Casimir inequalities for a spin-(5/2, 1, ½, ½, ½) Heisenberg strip with five sites and one triangle per cell

Each cell n ∈ ℤ has spins aₙ, bₙ, cₙ, dₙ and fₙ of lengths 5/2, 1, ½, ½ and ½ (ħ = 1), and

H = Σₙ [aₙ·bₙ + bₙ·cₙ + aₙ·cₙ + cₙ·dₙ + fₙ·aₙ₊₁ + dₙ·fₙ].

Bound the ground-state energy per cell, e, in exact rationals by adding angular momenta.

Bounds and percentage ranges are rounded outwards (lower ends down, upper ends up), but a fraction's decimal after ≈ is rounded to the nearest. The gap and percentages come from the printed bounds.

Averaged over n, let x = ⟨aₙ·bₙ⟩, y = ⟨bₙ·cₙ⟩, z = ⟨aₙ·cₙ⟩, u = ⟨cₙ·dₙ⟩, v = ⟨fₙ·aₙ₊₁⟩ and w = ⟨dₙ·fₙ⟩, so that e = x + y + z + u + v + w. A block here is two groups of spins, with one coupling inside each and one between them. The pairs in a group of total length A add up to [A(A + 1) − Σs(s + 1)]/2, and groups of lengths A ≥ B have a scalar product in [−B(A + 1), AB]. A block's lowest level is a linear inequality on the means, and a linear program combines these.

Single bonds give x ≥ −7/2, y ≥ −1, z ≥ −7/4, u ≥ −3/4, v ≥ −7/4 and w ≥ −3/4, so e ≥ −7/2 − 1 − 7/4 − 3/4 − 7/4 − 3/4 = −19/2 = −9.5.

Blocks of three spins:
- With a₁ + c₁ of length 2 or 3, 3 b₁·(a₁ + c₁) + a₁·c₁ is at least −9 − 7/4 = −43/4 or −12 + 5/4 = −43/4, so 3x + 3y + z ≥ −43/4 (the last optimum had −61/4).
- c₁·(a₁ + d₁) ≥ −½×(3 + 1), so z + u ≥ −2 (was −5/2).
- f₁·(d₁ + a₂) ≥ −½×(3 + 1), so v + w ≥ −2 (was −5/2).
Then e = (1/3)(3x + 3y + z) + (2/3)(z + u) + (1/3)u + (v + w) ≥ −43/12 − 4/3 − 1/4 − 2 = −43/6 ≈ −7.1667. An optimal point is x = −41/12, y = 1/4, z = −5/4, u = −3/4, v = −7/4, w = −1/4. Such blocks of four, five or six gain nothing in x, y, z, u, v and w alone.

Bring in the uncoupled p = ⟨bₙ·dₙ⟩ and q = ⟨aₙ·dₙ⟩, which must cancel in the end:
- With a₁ + b₁ + d₁ of length 1, 2, 3 or 4, 4 c₁·(a₁ + b₁ + d₁) + a₁·b₁ + a₁·d₁ + b₁·d₁ is at least −4 − 19/4 = −35/4, −6 − 11/4 = −35/4, −8 + 1/4 = −31/4 or −10 + 17/4 = −23/4, so x + 4y + 4z + 4u + p + q ≥ −35/4.
- With a₁ + b₁ of length 3/2, 5/2 or 7/2, −5 d₁·(a₁ + b₁) + a₁·b₁ is at least −15/4 − 7/2 = −29/4, −25/4 − 1 = −29/4 or −35/4 + 5/2 = −25/4, so x − 5p − 5q ≥ −29/4.
Then e = (7/10)x + (1/4)(x + 4y + 4z + 4u + p + q) + (1/20)(x − 5p − 5q) + (v + w) ≥ −49/20 − 35/16 − 29/80 − 2 = −7. An optimal point is x = −7/2, y = 1/3, z = −5/4, u = −7/12, v = −19/12, w = −5/12, p = −1/6, q = 11/12.

All two-group blocks of up to six among seven consecutive spins (ordered a₁, b₁, c₁, d₁, f₁, a₂, …), with 30 unknowns, stay at −7. The uncoupled p and q were picked with hindsight, by trying subsets of the means in this program's certificate.

From above, take products of blocks in which two groups at full length are coupled to their least total spin. The projection theorem gives the moments, and a bond between blocks has their product. Periods of 1 and 2 cells were searched.
- Single spins, repeated every cell: point a₁, d₁ up and b₁, c₁, f₁ down. Then x = −5/2, y = 1/2, z = −5/4, u = −1/4, v = −5/4 and w = −1/4, so e ≤ −5.
- Pairs, repeated every cell: couple a₁ with b₁ to total spin 3/2, pointing up, so that ⟨a₁·b₁⟩ = −7/2, ⟨aᶻ₁⟩ = 21/10 and ⟨bᶻ₁⟩ = −3/5; point d₁ up and c₁, f₁ down. Then x = −7/2, y = 3/10, z = −21/20, u = −1/4, v = −21/20 and w = −1/4, so e ≤ −29/5 = −5.8.
- Up to five spins, repeated every cell: couple a₂ with f₁ + b₂ + c₂ (spin 2) to total spin ½, pointing up, so that, for example, ⟨a₂·b₂⟩ = −7/2, ⟨f₁·a₂⟩ = −7/4, ⟨aᶻ₂⟩ = 7/6, ⟨bᶻ₂⟩ = −1/3 and ⟨fᶻ₁⟩ = −1/6; point d₁ up. Then x = −7/2, y = 1/2, z = −7/4, u = −1/12, v = −7/4 and w = −1/12, so e ≤ −20/3 ≈ −6.6667.

Numerically, locally translation-invariant density matrices on 9 spins certify e ≥ −6.9129 (3 s for the best cluster tried), and a matrix-product state of bond dimension 32 certifies e ≤ −6.9062 (0.8 s). The gap between the rational bounds −7 and −20/3 is 0.333, about 4.8% of |e| ≈ 6.9062. By the numerical bounds, the rational lower bound's own error is 26 to 29% of that gap.

The matrix-product state has x = −3.494, y = 0.460, z = −1.595, u = −0.334, v = −1.667, w = −0.277, p = −0.277 and q = 0.922 (uncertified). Its excess over −7 is the sum of each inequality's slack times its multiplier:

inequality | slack | multiplier | product
x ≥ −7/2 | 0.006 | 7/10 | 0.004
x + 4y + 4z + 4u + p + q ≥ −35/4 | 0.025 | 1/4 | 0.006
x − 5p − 5q ≥ −29/4 | 0.531 | 1/20 | 0.027
v + w ≥ −2 | 0.056 | 1 | 0.056

These products, from the rounded means, add up to 0.093.

With coupling J on the w bonds, e = x + y + z + u + v + Jw. Keep to coupled pairs. Other blocks then matter too:
- d₁·(c₁ + f₁) ≥ −½×(1 + 1), so u + w ≥ −1.

J | optimal x, y, z, u, v, w | e ≥
0 to 4/3 | −7/2, 1/3, −5/4, −3/4, −7/4, −1/4 | −83/12 − (1/4)J
4/3 to 4 | −7/2, 1/2, −7/4, −1/4, −5/4, −3/4 | −25/4 − (3/4)J